Density-matrix conditions for a six-site cluster with 13 bonds in the Hubbard model

The six sites have one orbital each, and the 13 bonds are 1–2–3–4–5–6, 1–3, 1–4, 1–5, 1–6, 2–4, 2–6, 3–5 and 4–6. The Hamiltonian is H = −Σ tᵢⱼhᵢⱼ + U Σ nᵢ↑nᵢ↓, where hᵢⱼ = Σσ (c†ᵢσ cⱼσ + h.c.) hops along a bond. The hopping tᵢⱼ is −2 on 1–4, and −1 on the other bonds, with U = 3.

We bound E₀, the lowest energy of this finite lattice model with six electrons and any spin, by minimizing ⟨H⟩ under conditions that every two-electron density matrix obeys. The dual solutions are verified in interval arithmetic.

Bounds are rounded outwards (lower ones down, upper ones up, after a tiny safety margin that can shift even round values). Gaps, gains and their percentages come from the printed numbers.

The one-electron levels are −2 (twice), −0.828, 0 (twice) and 4.828, so six free electrons close a shell below a gap of 0.828. The best determinant found, which breaks spin symmetry with |n↑ − n↓| up to 0.76, gives E₀ ≤ −5.347 and a Lanczos vector of spin 0 over 400 determinants gives E₀ ≤ −5.768, a correlation energy of 0.421.

Averaged over spin rotations and the 16 permutations of the sites that preserve H, the one- and two-electron density matrices have 61 distinct entries, which fix ⟨H⟩ and are tied by ⟨Σnᵢ⟩ = 6 and ⟨c†c(Σnᵢ − 6)⟩ = 0. Condition D asks for ⟨A†A⟩ ≥ 0 for every combination A of products cc, which gives blocks of 21 singlet and 15 triplet pairs. Alone, it lets all 15 electron pairs take the ground state of two electrons with the one-body terms divided by 5. That energy is at least −0.8001 for a singlet and −0.8001 for a triplet, so E₀ ≥ 15×(−0.8001) = −12.0015. This puts 3.00 electrons in one orbital.

Q does the same for c†c†, and G for c†c less a constant, with 36 charge and 36 spin operators. T1 and T2 ask for ⟨A†A + AA†⟩ ≥ 0 with A made of ccc or of c†cc, in which three-electron terms cancel; T2 has 216 spin-½ and 90 spin-3/2 operators. Symmetry splits the blocks further.

conditions | largest block | seconds | E₀ ≥ | gap/correlation energy
DQ | 7 | 0.05 | −6.308 | 128%
DG | 8 | 0.06 | −6.035 | 63%
DQG | 8 | 0.08 | −5.931 | 39%
DQG + T1 | 12 | 0.1 | −5.864 | 23%
DQG + T2 terms within a bond | 17 | 0.1 | −5.926 | 38%
DQG + T2 terms on any two sites | 20 | 0.1 | −5.902 | 32%
DQG + T1 + T2 | 38 | 0.3 | −5.799 | 7.4%

The optima found violate the missing conditions by these lowest eigenvalues, for A with a unit vector of coefficients over distinct products of spin orbitals.

optimum | Q (singlet, triplet) | G (charge, spin) | T1 (spin ½, 3/2) | T2 (spin ½, 3/2)
D | −2.0, −0.50 | −6.0, −3.5 | −2.0, −0.50 | −6.0, −3.5
DQ | imposed | −0.21, −0.17 | −0.10, −0.087 | −0.27, −0.23
DG | −0.096, −0.019 | imposed | −0.10, −0.071 | −0.13, −0.079
DQG | imposed | imposed | −0.037, −0.067 | −0.081, −0.063
DQG + T1 | imposed | imposed | imposed | −0.017, −0.042

A most violated T2 operator at the DQG optimum has 0.1%, 53.2% and 46.7% of its weight on one, two and three sites. Of the 0.132 that T1 and T2 gain together, T1 alone brings 51% and T2 within bonds 4%. Taking one block out of DQG lowers its unrounded bound by 0.133 for G's spin block, 0.131 for D's singlets, 0.102 for Q's singlets, 0.006 for G's charge block and 0.005 for D's triplets, and by under 0.001 for Q's triplets. Some of the uncertified optimal moments compare with the symmetry-averaged trial state's as follows.

moment | DQ | DQG | all five | trial state
⟨n₁⟩ | 1.258 | 1.229 | 1.254 | 1.277
⟨n₂⟩ | 0.871 | 0.885 | 0.873 | 0.862
⟨n₁↑n₁↓⟩ | 0.298 | 0.313 | 0.346 | 0.370
⟨n₂↑n₂↓⟩ | 0.025 | 0.038 | 0.042 | 0.042
⟨h₁₂⟩ | −0.521 | −0.432 | −0.488 | −0.532
⟨h₁₄⟩ | −1.356 | −1.436 | −1.411 | −1.392
⟨h₂₃⟩ | −0.380 | −0.484 | −0.415 | −0.363
⟨S₁·S₂⟩ | −0.052 | −0.011 | −0.029 | −0.037
⟨S₁·S₄⟩ | −0.421 | −0.290 | −0.274 | −0.255
⟨S₂·S₃⟩ | −0.050 | −0.072 | −0.037 | −0.013
natural occupation 2 | 1.803 | 1.788 | 1.761 | 1.749
natural occupation 3 | 1.584 | 1.296 | 1.456 | 1.586
natural occupation 4 | 0.319 | 0.466 | 0.400 | 0.337
natural occupation 5 | 0.319 | 0.466 | 0.400 | 0.337

As the electron number N varies, the first three rungs give these lower bounds. A dash marks a correlation energy that is too small to divide by.

N | best determinant | trial spin | E₀ ≤ | DQ | DG | DQG | last gap/correlation energy
2 | −3.999 | mixed | −3.999 | −4.001 | −4.001 | −4.001 | –
3 | −5.2499 | 1/2 | −5.5232 | −5.589 | −5.551 | −5.5267 | 1.3%
4 | −5.948 | 0 | −6.423 | −6.769 | −6.490 | −6.450 | 5.7%
5 | −5.565 | 1/2 | −6.094 | −6.817 | −6.432 | −6.325 | 44%
6 | −5.347 | 0 | −5.768 | −6.308 | −6.035 | −5.931 | 39%
7 | −3.978 | 3/2 | −4.211 | −4.943 | −4.884 | −4.561 | 150%
8 | −2.439 | 0 | −2.618 | −3.006 | −3.043 | −2.710 | 51%